From DG towards DQG, one inequality at a time: phosphaethene (H₂CPH) with C–P at 2.4 Å, (6e, 6o)

The model geometry is planar Cs, with these bond lengths in Å: C–P 1.67; C–H1 1.09; C–H2 1.09; P–H3 1.43. Angles: H1–C–P 119°, H2–C–P 125°, H3–P–C 97°. Dihedral: H1–C–P–H3 180°. From there C–P is set to 2.4 Å, the pieces moving rigidly. H is the Coulomb Hamiltonian of 6 electrons in the 6 natural orbitals of a ¹A′ CASSCF/cc-pVDZ solution, with 9 inner orbitals (8 a′, 1 a″) kept full. This finite model is defined by its integrals in double precision, and its lower bounds say nothing about the continuum.

Orbitals (Cs labels; main atomic weights):
1 (a′): σ(C–H2); H2 1s 43%, C 2p 37%
2 (a′): σ(C–P); P 3p 46%, C 2p 40%
3 (a″): π(C–P); P 3p 55%, C 2p 44%
4 (a″): π*(C–P); C 2p 55%, P 3p 45%
5 (a′): σ*(C–P); P 3p 51%, C 2p 30%
6 (a′): σ*(C–H2); H2 1s 54%, C 2p 30%

The determinant Φ with occupations |222000⟩ lies at −380.1370 hartree. E is H's lowest singlet eigenvalue, in millihartree (mEh) from there, and −E will be called the correlation energy. Starting from the DG lower bound, how much does each short violated inequality of type Q buy?

Energy bounds are rounded outwards (lower ones down, upper ones up). The gaps and percentages that follow come from the printed numbers.

⟨H⟩ is linear in the one- and two-electron density matrices (the moments), so its minimum under conditions that every state obeys is a lower bound, here certified in interval arithmetic. The minimizing moments are called the optimum. With annihilators a, occupations n = a†a and their total N, ⟨B†B⟩ ≥ 0 for any linear combination B of monomials aa (D), a†a† (Q) or a†a (G). The moments are spin-invariant, and obey the sum rules ⟨X(N − 6)⟩ = ⟨XS_z⟩ = 0 for X = 1 or a†a.

Full CI (95 ¹A′ functions) gives a state Ψ with the leading weights |222000⟩ 0.742, |220200⟩ 0.165, |211110⟩ 0.039, |202020⟩ 0.025, |200220⟩ 0.014, |022002⟩ 0.0054 and occupations 1.979, 1.876, 1.593, 0.407, 0.125, 0.020. Ψ proves E ≤ −149.19 and is numerically exact, so a lower bound's gap to that is its own slack. DG gives E ≥ −163.69, a gap of 9.7% of the correlation energy, and DQG gives E ≥ −159.05 (6.6%, in 0.06 s). Each step below finds a few monomials that expose a violation in the last optimum, imposes the condition on all their combinations (a small block of its matrix), and minimizes again. Progress is given as a share of the way from DG to DQG. Moments are uncertified, and those of the DG optimum include the occupations 1.971, 1.870, 1.610, 0.383, 0.142, 0.025.

Step 1. The optimum violates Q on orbitals 1 [σ(C–H2)], 3 [π(C–P)] and 4 [π*(C–P)]. Take B₁ = a†₄↑a†₄↓, B₂ = a†₃↑a†₃↓ and B₃ = a†₁↑a†₁↓.
rounded mean of | Ψ | DG
B₁†B₁ = (1−n₄↑)(1−n₄↓) = 1 − n₄↑ − n₄↓ + n₄↑n₄↓ | 0.776 | 0.799
B₂†B₂ = (1−n₃↑)(1−n₃↓) = 1 − n₃↑ − n₃↓ + n₃↑n₃↓ | 0.182 | 0.181
B₃†B₃ = (1−n₁↑)(1−n₁↓) = 1 − n₁↑ − n₁↓ + n₁↑n₁↓ | 0.008 | 0.011
B₁†B₂ = a₄↓a₄↑a†₃↑a†₃↓ = a†₃↑a†₃↓a₄↓a₄↑ | −0.372 | −0.369
B₁†B₃ = a₄↓a₄↑a†₁↑a†₁↓ = a†₁↑a†₁↓a₄↓a₄↑ | −0.010 | −0.068
B₂†B₃ = a₃↓a₃↑a†₁↑a†₁↓ = a†₁↑a†₁↓a₃↓a₃↑ | 0.005 | −0.005
For B = B₁ + 2B₂ + 2B₃, the last column gives ⟨B†B⟩ = 0.799 + 4×0.181 + 4×0.011 − 4×0.369 − 4×0.068 − 8×0.005 = −0.221, against 0.048 in Ψ. Then E ≥ −163.30, up by 0.39, and 8.4% of the way.

Step 2. The optimum violates Q on orbitals 1 [σ(C–H2)], 3 [π(C–P)] and 4 [π*(C–P)]. Take B₁ = a†₁↑a†₁↓ and B₂ = a†₃↑a†₄↓.
rounded mean of | Ψ | after step 1
B₁†B₁ = (1−n₁↑)(1−n₁↓) = 1 − n₁↑ − n₁↓ + n₁↑n₁↓ | 0.008 | 0.011
B₂†B₂ = (1−n₃↑)(1−n₄↓) = 1 − n₃↑ − n₄↓ + n₃↑n₄↓ | 0.013 | 0.011
B₁†B₂ = a₁↓a₁↑a†₃↑a†₄↓ = a†₃↑a†₄↓a₁↓a₁↑ | 0.000 | −0.025
In the last column the cross term's size exceeds the Cauchy–Schwarz limit √(0.011×0.011) = 0.011. For B = B₁ + B₂, ⟨B†B⟩ = 0.011 + 0.011 − 2×0.025 = −0.028, against 0.021 in Ψ. Then E ≥ −163.10, up by 0.20, and 13% of the way.

Step 3. The optimum violates Q on orbitals 1 [σ(C–H2)], 2 [σ(C–P)] and 5 [σ*(C–P)]. Take B₁ = a†₅↑a†₅↓, B₂ = a†₂↑a†₂↓ and B₃ = a†₁↑a†₁↓.
rounded mean of | Ψ | after step 2
B₁†B₁ = (1−n₅↑)(1−n₅↓) = 1 − n₅↑ − n₅↓ + n₅↑n₅↓ | 0.916 | 0.913
B₂†B₂ = (1−n₂↑)(1−n₂↓) = 1 − n₂↑ − n₂↓ + n₂↑n₂↓ | 0.041 | 0.046
B₃†B₃ = (1−n₁↑)(1−n₁↓) = 1 − n₁↑ − n₁↓ + n₁↑n₁↓ | 0.008 | 0.012
B₁†B₂ = a₅↓a₅↑a†₂↑a†₂↓ = a†₂↑a†₂↓a₅↓a₅↑ | −0.188 | −0.212
B₁†B₃ = a₅↓a₅↑a†₁↑a†₁↓ = a†₁↑a†₁↓a₅↓a₅↑ | −0.010 | −0.060
B₂†B₃ = a₂↓a₂↑a†₁↑a†₁↓ = a†₁↑a†₁↓a₂↓a₂↑ | 0.003 | −0.009
For B = B₁ + 3B₂ + 2B₃, the last column gives ⟨B†B⟩ = 0.913 + 9×0.046 + 4×0.012 − 6×0.212 − 4×0.060 − 12×0.009 = −0.245, against 0.185 in Ψ. Then E ≥ −162.58, up by 0.52, and 24% of the way.

Step 4. The optimum violates Q on orbitals 1 [σ(C–H2)], 2 [σ(C–P)], 3 [π(C–P)], 4 [π*(C–P)] and 5 [σ*(C–P)]. Take B₁ = a†₁↑a†₁↓, B₂ = a†₂↑a†₅↓ and B₃ = a†₃↑a†₄↓.
rounded mean of | Ψ | after step 3
B₁†B₁ = (1−n₁↑)(1−n₁↓) = 1 − n₁↑ − n₁↓ + n₁↑n₁↓ | 0.008 | 0.012
B₂†B₂ = (1−n₂↑)(1−n₅↓) = 1 − n₂↑ − n₅↓ + n₂↑n₅↓ | 0.013 | 0.010
B₃†B₃ = (1−n₃↑)(1−n₄↓) = 1 − n₃↑ − n₄↓ + n₃↑n₄↓ | 0.013 | 0.009
B₁†B₂ = a₁↓a₁↑a†₂↑a†₅↓ = a†₂↑a†₅↓a₁↓a₁↑ | 0.000 | −0.009
B₁†B₃ = a₁↓a₁↑a†₃↑a†₄↓ = a†₃↑a†₄↓a₁↓a₁↑ | 0.000 | −0.011
B₂†B₃ = a₅↓a₂↑a†₃↑a†₄↓ = a†₃↑a†₄↓a₅↓a₂↑ | −0.005 | −0.009
For B = B₁ + B₂ + B₃, the last column gives ⟨B†B⟩ = 0.012 + 0.010 + 0.009 − 2×0.009 − 2×0.011 − 2×0.009 = −0.027, against 0.024 in Ψ. Then E ≥ −162.19, up by 0.39, and 32% of the way.

Step 5. The optimum violates Q on orbitals 1 [σ(C–H2)], 2 [σ(C–P)], 3 [π(C–P)] and 4 [π*(C–P)]. Take B₁ = a†₃↑a†₄↓ and B₂ = a†₁↑a†₂↓.
rounded mean of | Ψ | after step 4
B₁†B₁ = (1−n₃↑)(1−n₄↓) = 1 − n₃↑ − n₄↓ + n₃↑n₄↓ | 0.0126 | 0.0089
B₂†B₂ = (1−n₁↑)(1−n₂↓) = 1 − n₁↑ − n₂↓ + n₁↑n₂↓ | 0.0015 | 0.0061
B₁†B₂ = a₄↓a₃↑a†₁↑a†₂↓ = a†₁↑a†₂↓a₄↓a₃↑ | 0.0001 | −0.0108
In the last column the cross term's size exceeds the Cauchy–Schwarz limit √(0.0089×0.0061) = 0.0074. For B = B₁ + B₂, ⟨B†B⟩ = 0.0089 + 0.0061 − 2×0.0108 = −0.0066, against 0.0143 in Ψ. Then E ≥ −162.17, up by 0.02, and 33% of the way.

Step 6. The optimum violates Q on orbitals 2 [σ(C–P)], 3 [π(C–P)] and 4 [π*(C–P)]. Take B₁ = a†₄↑a†₄↓, B₂ = a†₃↑a†₃↓ and B₃ = a†₂↑a†₂↓.
rounded mean of | Ψ | after step 5
B₁†B₁ = (1−n₄↑)(1−n₄↓) = 1 − n₄↑ − n₄↓ + n₄↑n₄↓ | 0.7755 | 0.7959
B₂†B₂ = (1−n₃↑)(1−n₃↓) = 1 − n₃↑ − n₃↓ + n₃↑n₃↓ | 0.1825 | 0.1852
B₃†B₃ = (1−n₂↑)(1−n₂↓) = 1 − n₂↑ − n₂↓ + n₂↑n₂↓ | 0.0409 | 0.0521
B₁†B₂ = a₄↓a₄↑a†₃↑a†₃↓ = a†₃↑a†₃↓a₄↓a₄↑ | −0.3719 | −0.3729
B₁†B₃ = a₄↓a₄↑a†₂↑a†₂↓ = a†₂↑a†₂↓a₄↓a₄↑ | −0.0200 | −0.0332
B₂†B₃ = a₃↓a₃↑a†₂↑a†₂↓ = a†₂↑a†₂↓a₃↓a₃↑ | 0.0120 | −0.0150
For B = B₁ + 2B₂ + B₃, the last column gives ⟨B†B⟩ = 0.7959 + 4×0.1852 + 0.0521 − 4×0.3729 − 2×0.0332 − 4×0.0150 = −0.0292, against 0.0668 in Ψ. Then E ≥ −162.15, up by 0.02, and 33% of the way.

Step 7. The optimum violates Q on orbitals 1 [σ(C–H2)], 2 [σ(C–P)], 3 [π(C–P)], 4 [π*(C–P)] and 5 [σ*(C–P)]. Take B₁ = a†₂↑a†₅↓, B₂ = a†₃↑a†₄↓ and B₃ = a†₁↑a†₂↓.
rounded mean of | Ψ | after step 6
B₁†B₁ = (1−n₂↑)(1−n₅↓) = 1 − n₂↑ − n₅↓ + n₂↑n₅↓ | 0.0131 | 0.0111
B₂†B₂ = (1−n₃↑)(1−n₄↓) = 1 − n₃↑ − n₄↓ + n₃↑n₄↓ | 0.0126 | 0.0097
B₃†B₃ = (1−n₁↑)(1−n₂↓) = 1 − n₁↑ − n₂↓ + n₁↑n₂↓ | 0.0015 | 0.0068
B₁†B₂ = a₅↓a₂↑a†₃↑a†₄↓ = a†₃↑a†₄↓a₅↓a₂↑ | −0.0047 | −0.0072
B₁†B₃ = a₅↓a₂↑a†₁↑a†₂↓ = a†₁↑a†₂↓a₅↓a₂↑ | −0.0001 | −0.0022
B₂†B₃ = a₄↓a₃↑a†₁↑a†₂↓ = a†₁↑a†₂↓a₄↓a₃↑ | 0.0001 | −0.0081
For B = B₁ + B₂ + B₃, the last column gives ⟨B†B⟩ = 0.0111 + 0.0097 + 0.0068 − 2×0.0072 − 2×0.0022 − 2×0.0081 = −0.0074, against 0.0178 in Ψ. Then E ≥ −162.11, up by 0.04, and 34% of the way.

Step 8. The optimum violates Q on orbitals 1 [σ(C–H2)], 2 [σ(C–P)], 3 [π(C–P)] and 4 [π*(C–P)]. Take B₁ = a†₄↑a†₄↓, B₂ = a†₃↑a†₃↓ and B₃ = a†₁↑a†₂↓.
rounded mean of | Ψ | after step 7
B₁†B₁ = (1−n₄↑)(1−n₄↓) = 1 − n₄↑ − n₄↓ + n₄↑n₄↓ | 0.7755 | 0.7967
B₂†B₂ = (1−n₃↑)(1−n₃↓) = 1 − n₃↑ − n₃↓ + n₃↑n₃↓ | 0.1825 | 0.1825
B₃†B₃ = (1−n₁↑)(1−n₂↓) = 1 − n₁↑ − n₂↓ + n₁↑n₂↓ | 0.0015 | 0.0070
B₁†B₂ = a₄↓a₄↑a†₃↑a†₃↓ = a†₃↑a†₃↓a₄↓a₄↑ | −0.3719 | −0.3694
B₁†B₃ = a₄↓a₄↑a†₁↑a†₂↓ = a†₁↑a†₂↓a₄↓a₄↑ | −0.0048 | −0.0345
B₂†B₃ = a₃↓a₃↑a†₁↑a†₂↓ = a†₁↑a†₂↓a₃↓a₃↑ | 0.0023 | 0.0056
For B = B₁ + 2B₂ + 3B₃, the last column gives ⟨B†B⟩ = 0.7967 + 4×0.1825 + 9×0.0070 − 4×0.3694 − 6×0.0345 + 12×0.0056 = −0.0277, against 0.0302 in Ψ. Then E ≥ −162.11, with no visible gain.

Step 9. The optimum violates Q on orbitals 1 [σ(C–H2)], 3 [π(C–P)], 4 [π*(C–P)] and 6 [σ*(C–H2)]. Take B₁ = a†₆↑a†₆↓, B₂ = a†₁↑a†₁↓ and B₃ = a†₃↑a†₄↓.
rounded mean of | Ψ | after step 8
B₁†B₁ = (1−n₆↑)(1−n₆↓) = 1 − n₆↑ − n₆↓ + n₆↑n₆↓ | 0.9876 | 0.9860
B₂†B₂ = (1−n₁↑)(1−n₁↓) = 1 − n₁↑ − n₁↓ + n₁↑n₁↓ | 0.0083 | 0.0125
B₃†B₃ = (1−n₃↑)(1−n₄↓) = 1 − n₃↑ − n₄↓ + n₃↑n₄↓ | 0.0126 | 0.0098
B₁†B₂ = a₆↓a₆↑a†₁↑a†₁↓ = a†₁↑a†₁↓a₆↓a₆↑ | −0.0854 | −0.0982
B₁†B₃ = a₆↓a₆↑a†₃↑a†₄↓ = a†₃↑a†₄↓a₆↓a₆↑ | 0.0000 | 0.0015
B₂†B₃ = a₁↓a₁↑a†₃↑a†₄↓ = a†₃↑a†₄↓a₁↓a₁↑ | −0.0001 | −0.0069
For B = B₁ + 8B₂ + 5B₃, the last column gives ⟨B†B⟩ = 0.9860 + 64×0.0125 + 25×0.0098 − 16×0.0982 + 10×0.0015 − 80×0.0069 = −0.0772, against 0.4594 in Ψ. Then E ≥ −162.10, up by 0.01, and 34% of the way.

Step 10. The optimum violates Q on orbitals 1 [σ(C–H2)], 2 [σ(C–P)], 3 [π(C–P)], 4 [π*(C–P)], 5 [σ*(C–P)] and 6 [σ*(C–H2)]. Take B₁ = a†₃↑a†₄↑, B₂ = a†₁↑a†₆↑ and B₃ = a†₂↑a†₅↑.
rounded mean of | Ψ | after step 9
B₁†B₁ = (1−n₃↑)(1−n₄↑) = 1 − n₃↑ − n₄↑ + n₃↑n₄↑ | 0.00975 | 0.00629
B₂†B₂ = (1−n₁↑)(1−n₆↑) = 1 − n₁↑ − n₆↑ + n₁↑n₆↑ | 0.00140 | 0.00163
B₃†B₃ = (1−n₂↑)(1−n₅↑) = 1 − n₂↑ − n₅↑ + n₂↑n₅↑ | 0.00926 | 0.00059
B₁†B₂ = a₄↑a₃↑a†₁↑a†₆↑ = a†₁↑a†₆↑a₄↑a₃↑ | 0.00029 | 0.00054
B₁†B₃ = a₄↑a₃↑a†₂↑a†₅↑ = a†₂↑a†₅↑a₄↑a₃↑ | −0.00418 | −0.00177
B₂†B₃ = a₆↑a₁↑a†₂↑a†₅↑ = a†₂↑a†₅↑a₆↑a₁↑ | −0.00007 | 0.00041
For B = B₁ − B₂ + 3B₃, the last column gives ⟨B†B⟩ = 0.00629 + 0.00163 + 9×0.00059 − 2×0.00054 − 6×0.00177 − 6×0.00041 = −0.00093, against 0.06925 in Ψ. Then E ≥ −162.10, with no visible gain.

Some later steps, taken in the same way:
step | type | the block's lowest eigenvalue | E ≥ | of the way | gap over −E
11 | Q | −0.000047 | −162.10 | 34% | 8.7%

At step 10, withdrawing the block of step 1, 2, 3, 4, 5, 6, 7, 8, 9 or 10 would cost 0.89, under 0.01, 0.57, 0.13, under 0.01, 0.03, 0.04, under 0.01, 0.01 or under 0.01 mEh. After step 11 the search finds nothing more to add. After step 11, the whole matrix still has an eigenvalue of −0.031 in Q.